A wire network of five cells at flux 1/3 per square

· · 1 1 · ·
· · 1 1 · ·
· · 2 1 1 3
4 4 4 4 5 ·
· · · · 5 ·

Equal digits mark the unit squares of one cell, and thin wires follow the cells' outlines. With f = 1/3 flux quanta per square, bound the lowest eigenvalue λ of (−i d/ds − a)², where a is the vector potential along a wire and junctions are Kirchhoff. In a superconductor, λ sets the Little–Parks shift of Tc.

Bounds are rounded outwards (lower ones down, upper ones up). Percentages come from the printed bounds.

From the picture's lower left corner, the junctions are at A(2, 3), B(5, 3), C(2, 2), D(3, 2), E(4, 2), F(5, 2), G(4, 1). A ring of length P whose flux is δ from an integer costs at least (2πδ/P)². Share out each wire's kinetic energy among rings:

cells enclosed | wires | P | flux | level | share | share×level ≥
2 | AC AD CD | 4 | 1/3 | π²/36 | 1/10 | 0.0274
3 | BF BF′ | 4 | 1/3 | π²/36 | 1/10 | 0.0274
4 | CD CG DE EG | 10 | 4/3 | π²/225 | 2/5 | 0.0175
5 | EF EG FG | 6 | 2/3 | π²/81 | 1/5 | 0.0243
1, 2 | AB AC BF CD DE EF | 12 | 7/3 | π²/324 | 1/2 | 0.0152
1, 3 | AB AD BF′ DE EF | 14 | 7/3 | π²/441 | 1/10 | 0.0022
1, 2, 4 | AB AC BF CG EF EG | 18 | 11/3 | π²/729 | 1/5 | 0.0027
1, 2, 4, 5 | AB AC BF CG FG | 20 | 13/3 | π²/900 | 1/5 | 0.0021

No wire's shares may exceed 1 in all, and each wire collects share×level from every ring through it. The phase θ is for later.

wire | cells beside it | ℓ | θ = 2πf∫x dy | share used | cost per probability
AB | 1 | 7 | −8π/3 | 1 | 0.0152 + 0.0022 + 0.0027 + 0.0021 = 0.0222
AC | 2 | 1 | −4π/3 | 1 | 0.0274 + 0.0152 + 0.0027 + 0.0021 = 0.0474
AD | 1, 2 | 2 | −2π | 1/5 | 0.0274 + 0.0022 = 0.0296
BF | 1, 3 | 1 | −10π/3 | 1 | 0.0274 + 0.0152 + 0.0027 + 0.0021 = 0.0474
BF′ | 3 | 3 | −4π | 1/5 | 0.0274 + 0.0022 = 0.0296
CD | 2, 4 | 1 | 0 | 1 | 0.0274 + 0.0175 + 0.0152 = 0.0601
CG | 4 | 7 | 0 | 4/5 | 0.0175 + 0.0027 + 0.0021 = 0.0223
DE | 1, 4 | 1 | 0 | 1 | 0.0175 + 0.0152 + 0.0022 = 0.0349
EF | 1, 5 | 1 | 0 | 1 | 0.0243 + 0.0152 + 0.0022 + 0.0027 = 0.0444
EG | 4, 5 | 1 | −8π/3 | 4/5 | 0.0175 + 0.0243 + 0.0027 = 0.0445
FG | 5 | 4 | −4π | 2/5 | 0.0243 + 0.0021 = 0.0264

The cheapest wire bounds the whole, so λ ≥ 0.0222, set by AB. From above, London's trial state has constant modulus. If its phase winds (2, 0, 0, 1, 1) times around the cells, its loop currents 2πj obey Kirchhoff's equations, with lengths as resistances and winding − flux as the source:

12j₁ − 2j₂ − j₃ − j₄ − j₅ = 2 − 2
−2j₁ + 4j₂ − j₄ = −1/3
−j₁ + 4j₃ = −1/3
−j₁ − j₂ + 10j₄ − j₅ = 1 − 4/3
−j₁ − j₄ + 6j₅ = 1 − 2/3

Thus j ≈ (−0.02499, −0.10634, −0.08958, −0.04203, 0.04439), and Σj×(right side) ≈ 0.09411. Times 4π², over the total length 29, this gives λ ≤ 0.1282. The windings (2, 0, 0, 2, 1) give the next-lowest value, 0.1598.

Solving on each wire gives an exact count. The levels below k² number Σ⌊kℓ/π⌋ plus the negative pivots of the Hermitian matrix with diagonal Σ cot kℓ and off-diagonals −Σexp(iθ)/sin kℓ.

Here every kℓ is below π, so only the pivots count.

k | pivots, A to G | count
0.3134 | 3.75, 2.69, 2.22, 3.11, 5.87, 0.617, 0.0043 | 0
0.3135 | 3.75, 2.69, 2.22, 3.10, 5.86, 0.593, −0.022 | 1

The count gives 0.098219 ≤ λ ≤ 0.098283. The rings reach 23% of that upper bound, and London's exceeds it by 30%.

The three methods at this and other fields:

flux f | rings' bound, best shares | λ | London's bound | windings
1/12 | 0.0219 | 0.0459 to 0.0460 | 0.0474 | (1, 0, 0, 0, 0)
1/6 | 0.0220 | 0.0465 to 0.0466 | 0.0547 | (1, 0, 0, 1, 0)
1/4 | 0.0347 | 0.0686 to 0.0687 | 0.108 | (2, 0, 0, 1, 0)
1/3 | 0.0226 | 0.098219 to 0.098283 | 0.129 | (2, 0, 0, 1, 1)
5/12 | 0.0304 | 0.0927 to 0.0928 | 0.143 | (3, 0, 0, 2, 1)
1/2 | 0.0320 | 0.0780 to 0.0781 | 0.176 | (3, 0, 1, 2, 1)